A local average in the lattice gas with at most two particles to a bond on the square lattice

The infinite square lattice has a site at each integer (x,y). Bonds join sites that differ by (1,0) or (0,1). Each site holds n = 0 to 2 particles, and cᵢⱼ is 1 if nᵢ + nⱼ > 2 and otherwise 0. The Boltzmann weight has a factor (1 − cᵢⱼ) for each bond. Bound ⟨nᵢ⟩ on site (0,0), averaged over the lattice's symmetries, in any periodic Gibbs state.

Bounds are rounded outwards (lower ones down, upper ones up), and the gaps between them come from the printed numbers.

Averaging over lattice symmetries keeps a state Gibbs. In a Gibbs state any finite set of free sites has Boltzmann probabilities given its boundary (the Dobrushin–Lanford–Ruelle equations), but the boundary's distribution is unknown. So any quantity's average lies between its least and greatest conditional mean, and terms that average to zero by symmetry may be added to it first. The tables give these conditional means, with one boundary state for each distinct row of means, and in each ⟨X⟩ is the wanted average. Boundary states that break an exclusion, or leave the free sites no allowed state, cannot occur and are left out.

Let site 0 = (0,0) be free, with the boundary 1 = (1,0), 2 = (−1,0), 3 = (0,1), 4 = (0,−1). Take X = n₀, Y = (n₁ + n₂ + n₃ + n₄)/4, V = n₀² and W = (n₁² + n₂² + n₃² + n₄²)/4. By symmetry ⟨X⟩ = ⟨Y⟩ and ⟨V⟩ = ⟨W⟩.
boundary | odds 0:1:2 | X | Y | V | W | X + (6/7)(X − Y) − (6/7)(V − W) | X − (1/3)(X − Y)
0000 | 1:1:1 | 1 | 0 | 5/3 | 0 | 3/7 | 2/3
0001 | 1:1:0 | 1/2 | 1/4 | 1/2 | 1/4 | 0.500 | 0.417
0002 | 1:0:0 | 0 | 1/2 | 0 | 1 | 3/7 | 0.167
0011 | 1:1:0 | 1/2 | 1/2 | 1/2 | 1/2 | 0.500 | 0.500
0012 | 1:0:0 | 0 | 3/4 | 0 | 5/4 | 3/7 | 0.250
0022 | 1:0:0 | 0 | 1 | 0 | 2 | 0.857 | 0.333
0111 | 1:1:0 | 1/2 | 3/4 | 1/2 | 3/4 | 0.500 | 0.583
0112 | 1:0:0 | 0 | 1 | 0 | 3/2 | 3/7 | 0.333
0122 | 1:0:0 | 0 | 5/4 | 0 | 9/4 | 0.857 | 0.417
0222 | 1:0:0 | 0 | 3/2 | 0 | 3 | 1.286 | 0.500
1111 | 1:1:0 | 1/2 | 1 | 1/2 | 1 | 0.500 | 2/3
1112 | 1:0:0 | 0 | 5/4 | 0 | 7/4 | 3/7 | 0.417
1122 | 1:0:0 | 0 | 3/2 | 0 | 5/2 | 0.857 | 0.500
1222 | 1:0:0 | 0 | 7/4 | 0 | 13/4 | 1.286 | 0.583
2222 | 1:0:0 | 0 | 2 | 0 | 4 | 1.714 | 2/3
X + (6/7)(X − Y) − (6/7)(V − W) is least at 0000, 0002 and three other rows, so ⟨X⟩ ≥ 3/7. X − (1/3)(X − Y) is greatest at 0000, 1111 and 2222, so ⟨X⟩ ≤ 2/3.

Let sites 0 = (0,0) and 1 = (0,1) be free, with the boundary 2 = (1,0), 3 = (−1,0), 4 = (0,−1), 5 = (1,1), 6 = (−1,1), 7 = (0,2). Take X = (n₀ + n₁)/2, Y = (n₀² + n₁²)/2 and V = (n₂² + n₃² + n₄² + n₅² + n₆² + n₇²)/6. By symmetry ⟨Y⟩ = ⟨V⟩.
boundary | odds 00:01:02:10:11:20 | X | Y | V | X − (2/7)(Y − V) | X − (1/13)(Y − V)
000000 | 1:1:1:1:1:1 | 2/3 | 1 | 0 | 8/21 | 23/39
000001 | 1:1:0:1:1:1 | 3/5 | 4/5 | 1/6 | 0.419 | 0.551
000002 | 1:0:0:1:0:1 | 1/2 | 5/6 | 2/3 | 0.452 | 0.487
000011 | 1:1:0:1:1:1 | 3/5 | 4/5 | 1/3 | 0.467 | 0.564
000012 | 1:0:0:1:0:1 | 1/2 | 5/6 | 5/6 | 0.500 | 0.500
000022 | 1:0:0:1:0:1 | 1/2 | 5/6 | 4/3 | 0.643 | 0.538
000111 | 1:1:0:1:1:1 | 3/5 | 4/5 | 1/2 | 0.514 | 0.577
000112 | 1:0:0:1:0:1 | 1/2 | 5/6 | 1 | 0.548 | 0.513
000122 | 1:0:0:1:0:1 | 1/2 | 5/6 | 3/2 | 0.690 | 0.551
000222 | 1:0:0:1:0:1 | 1/2 | 5/6 | 2 | 0.833 | 23/39
001001 | 1:1:0:1:1:0 | 1/2 | 1/2 | 1/3 | 0.452 | 0.487
001002 | 1:0:0:1:0:0 | 1/4 | 1/4 | 5/6 | 0.417 | 0.295
001011 | 1:1:0:1:1:0 | 1/2 | 1/2 | 1/2 | 0.500 | 0.500
001012 | 1:0:0:1:0:0 | 1/4 | 1/4 | 1 | 0.464 | 0.308
001022 | 1:0:0:1:0:0 | 1/4 | 1/4 | 3/2 | 0.607 | 0.346
001111 | 1:1:0:1:1:0 | 1/2 | 1/2 | 2/3 | 0.548 | 0.513
001112 | 1:0:0:1:0:0 | 1/4 | 1/4 | 7/6 | 0.512 | 0.321
001122 | 1:0:0:1:0:0 | 1/4 | 1/4 | 5/3 | 0.655 | 0.359
001222 | 1:0:0:1:0:0 | 1/4 | 1/4 | 13/6 | 0.798 | 0.397
002002 | 1:0:0:0:0:0 | 0 | 0 | 4/3 | 8/21 | 0.103
002012 | 1:0:0:0:0:0 | 0 | 0 | 3/2 | 0.429 | 0.115
002022 | 1:0:0:0:0:0 | 0 | 0 | 2 | 0.571 | 0.154
002112 | 1:0:0:0:0:0 | 0 | 0 | 5/3 | 0.476 | 0.128
002122 | 1:0:0:0:0:0 | 0 | 0 | 13/6 | 0.619 | 0.167
002222 | 1:0:0:0:0:0 | 0 | 0 | 8/3 | 0.762 | 0.205
011111 | 1:1:0:1:1:0 | 1/2 | 1/2 | 5/6 | 0.595 | 0.526
011112 | 1:0:0:1:0:0 | 1/4 | 1/4 | 4/3 | 0.560 | 0.333
011212 | 1:0:0:1:0:0 | 1/4 | 1/4 | 11/6 | 0.702 | 0.372
012112 | 1:0:0:0:0:0 | 0 | 0 | 11/6 | 0.524 | 0.141
012212 | 1:0:0:0:0:0 | 0 | 0 | 7/3 | 0.667 | 0.179
111111 | 1:1:0:1:1:0 | 1/2 | 1/2 | 1 | 0.643 | 0.538
X − (2/7)(Y − V) is least at 000000 and 002002, so ⟨X⟩ ≥ 8/21. X − (1/13)(Y − V) is greatest at 000000 and 000222, so ⟨X⟩ ≤ 23/39.

Using every such identity gives a linear program for the boundary states' probabilities. Each row below adds one set of free sites, which replaces any that it contains. Gaps are relative to |⟨nᵢ⟩|, which is 0.505 at the last row's midpoint.
region added | unknowns | ⟨nᵢ⟩ ≥ | ⟨nᵢ⟩ ≤ | gap | time
each single site | 21 | 0.428 | 0.667 | 47% | 0.01 s
(0,0), (0,1) | 102 | 0.480 | 0.521 | 8.1% | 0.03 s
(0,0), (1,0), (0,1) | 513 | 0.488 | 0.521 | 6.5% | 0.7 s
(0,0), (0,1), (0,2) | 1,023 | 0.489 | 0.521 | 6.3% | 5 s
(0,0), (1,0), (0,1), (1,1) | 693 | 0.489 | 0.521 | 6.3% | 2 s

In row 3, the range is [0.000, 1.001] from one region and its own symmetries alone, [0.469, 0.544] with identities between single sites and [0.486, 0.522] with those between pairs. Using translations as the only lattice symmetry gives [0.485, 0.521]. The largest shifts, in total variation, that each neighbour alone can cause in a site's distribution sum to as much as 4×2/3 ≈ 2.67, so Dobrushin's criterion does not apply. With an added weight w^(nᵢ) for each site, row 3 gives [0.441, 0.466] at w = 4/5, [0.460, 0.488] at w = 7/8, [0.516, 0.555] at w = 8/7 and [0.535, 0.577] at w = 5/4.